Pairing of 5 active protons in orbits of a spherical Nilsson potential: quasi-spin bounds

Above a frozen core, the model keeps four levels (1s1/2, 0f7/2, 0f5/2, 1p3/2) at ε = 0, 4.3, 7.7, 8.1 MeV, with room for 1, 4, 3, 2 time-reversed pairs. Of the 5 protons, one in 0f7/2 stays unpaired (seniority 1), and its fixed energy 4.3 is left out. With p_j pairs in level j, and S₊ = Σ S_j₊ creating a pair in any state,
H = 8.6 p₂ + 15.4 p₃ + 16.2 p₄ − G S₊S₋, G = 1.5 MeV.
Bound the lowest energy E in this sector.

Bounds are rounded outwards (lower ones down, upper ones up), and the terms that go into them to the safe side. Gaps come from the printed numbers, unless stated otherwise.

Blocking leaves Ω = 1, 3, 3, 2 places for 2 pairs. The levels are quasi-spins 1/2, 3/2, 3/2, 1, with S_j₊S_j₋ = p_j(Ω_j − p_j + 1). The Fermi sea p = (1, 1, 0, 0) gives E ≤ 8.6 − 1.5·(1·1 + 1·3) = 2.6. The total quasi-spin is ≤ 9/2, so its Casimir gives S₊S₋ ≤ 2·8 = 16 and E ≥ 8.6 − 1.5·16 = −15.4. The state φ that attains 16 fills each level to 2/9, and has energy (2/9)·104.4 − 24 ≤ −0.80.

Pair vibrations (RPA). Close the lowest level, with one pair and energy 0. Let b = S_j₋/√Ω_j above and S_j₊/√Ω_j below. Then b†b is at most the number of excitations and [b, b†] ≤ 1, so Bogoliubov's sum of squares for true bosons, if stable, still bounds H from below. Give the bosons the coupling 0.67, and bound the other 0.83 of G by the Casimir. The modes solve
1/z + 3/(8.6 − z) + 3/(15.4 − z) + 2/(16.2 − z) = 1/0.67.
At z = 4.966 the left side is at most 0.20137 + 0.82554 + 0.28753 + 0.17804 < 1/0.67, so this chemical potential is stable, and the root below that is ≤ 1.373. Its shift from the closed level gives the zero-point energy, and the extra pair counts at the chemical potential, so E ≥ 0 + 4.966 − (1.373 − 0) − 0.83·16 ≥ −9.69.

Schur complement. The state φ draws 2 of 9 places without replacement, so its energy variance is (2·7/8)·[1458.24/9 − (104.4/9)²] ≤ 48.067. Orthogonal to φ the quasi-spin is ≤ 7/2, so S₊S₋ ≤ 1·7 and H ≥ 8.6 − 1.5·7 = −1.9. The lower root of (−0.8 − E)(−1.9 − E) = 48.067 gives E ≥ −8.31.

Two-level pieces. Write H as a sum of three pieces, each with one step of the spectrum and a share of G, so that E is at least the sum of their minima. With q pairs above level k, a piece is tridiagonal in q, for two quasi-spins that Perron–Frobenius makes maximal.
k | piece | quasi-spins | q | lowest ≥
1 | 8.6 q − 0.765 S₊S₋ | 1/2, 4 | 1 to 2 | 0.375
2 | 6.8 q − 0.72 S₊S₋ | 2, 5/2 | 0 to 2 | −6.881
3 | 0.8 q − 0.015 S₊S₋ | 7/2, 1 | 0 to 2 | −0.187
Piece 1 has diagonal (1.715, 6.49) and off-diagonal −0.765·(√14). Shifted by −0.375, its pivots are 1.34, 0.00071 > 0.
Piece 2 has diagonal (−4.32, 0.32, 7.84) and off-diagonal −0.72·(√30, √32). Shifted by 6.881, its pivots are 2.56, 1.13, 0.019 > 0.
Piece 3 has diagonal (−0.18, 0.665, 1.57) and off-diagonal −0.015·(√24, √14). Shifted by 0.187, its pivots are 0.00700, 0.0806, 1.7 > 0.
Summing all three, E ≥ −6.70.

Barta. No off-diagonal element of H is positive, so E is at least the least local energy Hψ/ψ of any ψ > 0. With the amplitude Π x_j^p_j on each placement of the 2 pairs, Hψ/ψ = Σ 2ε_j p_j − G[2 + (Σ p_j/x_j)(Σ (Ω_j − p_j) x_j)]. For x = 1, 0.423, 0.277, 0.266, the five lowest of the 9 fillings p and the highest are
(0, 0, 0, 2): 32.4 − 1.5·(2 + 7.519·3.1) ≥ −5.57
(0, 2, 0, 0): 17.2 − 1.5·(2 + 4.7282·2.786) ≥ −5.56
(1, 1, 0, 0): 8.6 − 1.5·(2 + 3.365·2.209) ≥ −5.55
(0, 0, 1, 1): 31.6 − 1.5·(2 + 7.37·3.089) ≥ −5.55
(0, 0, 2, 0): 30.8 − 1.5·(2 + 7.221·3.078) ≥ −5.54
(1, 0, 0, 1): 16.2 − 1.5·(2 + 4.76·2.366) ≥ −3.70
So E ≥ −5.57.

The projected BCS state (S₁₊ + 0.46 S₂₊ + 0.28 S₃₊ + 0.27 S₄₊)²|blocked⟩/2! has a squared norm of about 1.45, the t² coefficient of (1 + t) (1 + 0.2116 t)³ (1 + 0.0784 t)³ (1 + 0.0729 t)². It has ⟨p⟩ ≈ 0.701, 0.790, 0.314, 0.195 and, from unrounded values, Σ 2ε_j⟨p_j⟩ ≤ 14.7971 and ⟨S₊S₋⟩ ≥ 13.20994, so E ≤ 14.7971 − 1.5·13.20994 ≤ −5.017. Barta's least and greatest local energies Hψ/ψ for a converged ψ > 0 (9 components, 10 ms) give −5.030 ≤ E ≤ −5.029, with ⟨p⟩ ≈ 0.705, 0.793, 0.312, 0.191. That upper bound is a gain of 7.629 MeV on the sea, of which this projected state misses 0.16%.

The column G = 1.5 gives the gap from each lower bound above to −5.029, as a share of that gain. The other two use their own gains, and retuned, unrounded bounds.
method | G = 0.375 | G = 1.5 | G = 6 | time
Casimir | 867% | 136% | 23% | <1 ms
bosons | 18% | 61% | 14% | 80 ms
Schur | 853% | 43% | 0.40% | <1 ms
two-level pieces | 206% | 22% | 0.84% | 30 ms
Barta | 60% | 7.1% | 0.18% | 10 ms